Testing six moments of two qubits

X, Y, Z are Pauli matrices. Does any state have these means?
  (a) ⟨X₂⟩ = 0, ⟨Z₁⟩ = 0, ⟨Z₂⟩ = 0.1, ⟨X₁Z₂⟩ = 0.7, ⟨Y₁Y₂⟩ = −1, ⟨Z₁X₂⟩ = −0.8
  (b) ⟨X₂⟩ = −1, ⟨Z₁⟩ = −0.8, ⟨Z₂⟩ = 0, ⟨X₁Z₂⟩ = 0.1, ⟨Y₁Y₂⟩ = 0, ⟨Z₁X₂⟩ = 0.6
  (c) ⟨X₂⟩ = 0, ⟨Z₁⟩ = 0, ⟨Z₂⟩ = −0.6, ⟨X₁Z₂⟩ = 1, ⟨Y₁Y₂⟩ = 0.8, ⟨Z₁X₂⟩ = 0.8
  (d) ⟨X₂⟩ = 0.7, ⟨Z₁⟩ = 0, ⟨Z₂⟩ = 0.6, ⟨X₁Z₂⟩ = 1, ⟨Y₁Y₂⟩ = −0.1, ⟨Z₁X₂⟩ = 0

(a) For A = x₁ + x₂·iY₁X₂ + x₃·X₁Z₂ + x₄·iY₁Z₂ + x₅·Y₁Y₂ with real x, every state has ⟨A†A⟩ = xᵀMx ≥ 0. Here Mᵢⱼ is the real part of ⟨Oᵢ†Oⱼ⟩, for the operators O in A:
  M₁₁ = 1; M₁₂ = 0; M₁₃ = ⟨X₁Z₂⟩; M₁₄ = 0; M₁₅ = ⟨Y₁Y₂⟩
  M₂₂ = 1; M₂₃ = 0; M₂₄ = 0; M₂₅ = ⟨Z₂⟩
  M₃₃ = 1; M₃₄ = −⟨Z₁⟩; M₃₅ = ⟨Z₁X₂⟩
  M₄₄ = 1; M₄₅ = −⟨X₂⟩
  M₅₅ = 1
With the given numbers, M = [[1, 0, 0.7, 0, −1], [0, 1, 0, 0, 0.1], [0.7, 0, 1, 0, −0.8], [0, 0, 0, 1, 0], [−1, 0.1, −0.8, 0, 1]]. No principal 2 × 2 minor is negative. Completing squares,
  10xᵀMx = 10x₄² + (1/10)(10x₂ + x₅)² + (1/10)(10x₁ + 7x₃ − 10x₅)² + (1/510)(51x₃ − 10x₅)² − (151/510)x₅².

The squared forms are independent, so a negative coefficient makes xᵀMx negative for some x, and no state has these means. For example, A = 3 + X₁Z₂ + 4Y₁Y₂ demands 26 + 6⟨X₁Z₂⟩ + 24⟨Y₁Y₂⟩ + 8⟨Z₁X₂⟩ ≥ 0, but 26 + 6·0.7 + 24·(−1) + 8·(−0.8) = −0.2.

(b) With the given numbers, M = [[1, 0, 0.1, 0, 0], [0, 1, 0, 0, 0], [0.1, 0, 1, 0.8, 0.6], [0, 0, 0.8, 1, 1], [0, 0, 0.6, 1, 1]]. Completing squares,
  10xᵀMx = 10x₂² + (1/10)(10x₁ + x₃)² + (2/5)(4x₃ + 5x₄ + 5x₅)² + (1/14)(7x₃ − 4x₅)² − (8/7)x₅².

No state has these means: A = X₁Z₂ − 3iY₁Z₂ + 2Y₁Y₂ demands 14 + 6⟨Z₁⟩ + 4⟨Z₁X₂⟩ + 12⟨X₂⟩ ≥ 0, but 14 + 6·(−0.8) + 4·0.6 + 12·(−1) = −0.4.

(c) With the given numbers, M = [[1, 0, 1, 0, 0.8], [0, 1, 0, 0, −0.6], [1, 0, 1, 0, 0.8], [0, 0, 0, 1, 0], [0.8, −0.6, 0.8, 0, 1]]. Completing squares,
  5xᵀMx = 5x₄² + (1/5)(5x₂ − 3x₅)² + (1/5)(5x₁ + 5x₃ + 4x₅)².

No square has a negative coefficient, which proves nothing by itself. But the means are those of |↑↑⟩ + 2|↑↓⟩ + |↓↑⟩ − 2|↓↓⟩ (with Z = 1 on ↑), of squared norm 10.

(d) With the given numbers, M = [[1, 0, 1, 0, −0.1], [0, 1, 0, 0, 0.6], [1, 0, 1, 0, 0], [0, 0, 0, 1, −0.7], [−0.1, 0.6, 0, −0.7, 1]]. Completing squares,
  10xᵀMx = 10(x₁ + x₃)² + (2/5)(5x₂ + 3x₅)² + (1/10)(10x₄ − 7x₅)² + (1/6)(−2x₁ + 3x₅)² − (2/3)x₁².

No state has these means: A = 3 − iY₁X₂ − 3X₁Z₂ + iY₁Z₂ + 2Y₁Y₂ demands 24 − 18⟨X₁Z₂⟩ + 12⟨Y₁Y₂⟩ − 4⟨Z₂⟩ + 6⟨Z₁⟩ − 12⟨Z₁X₂⟩ − 4⟨X₂⟩ ≥ 0, but 24 − 18 + 12·(−0.1) − 4·0.6 − 4·0.7 = −0.4.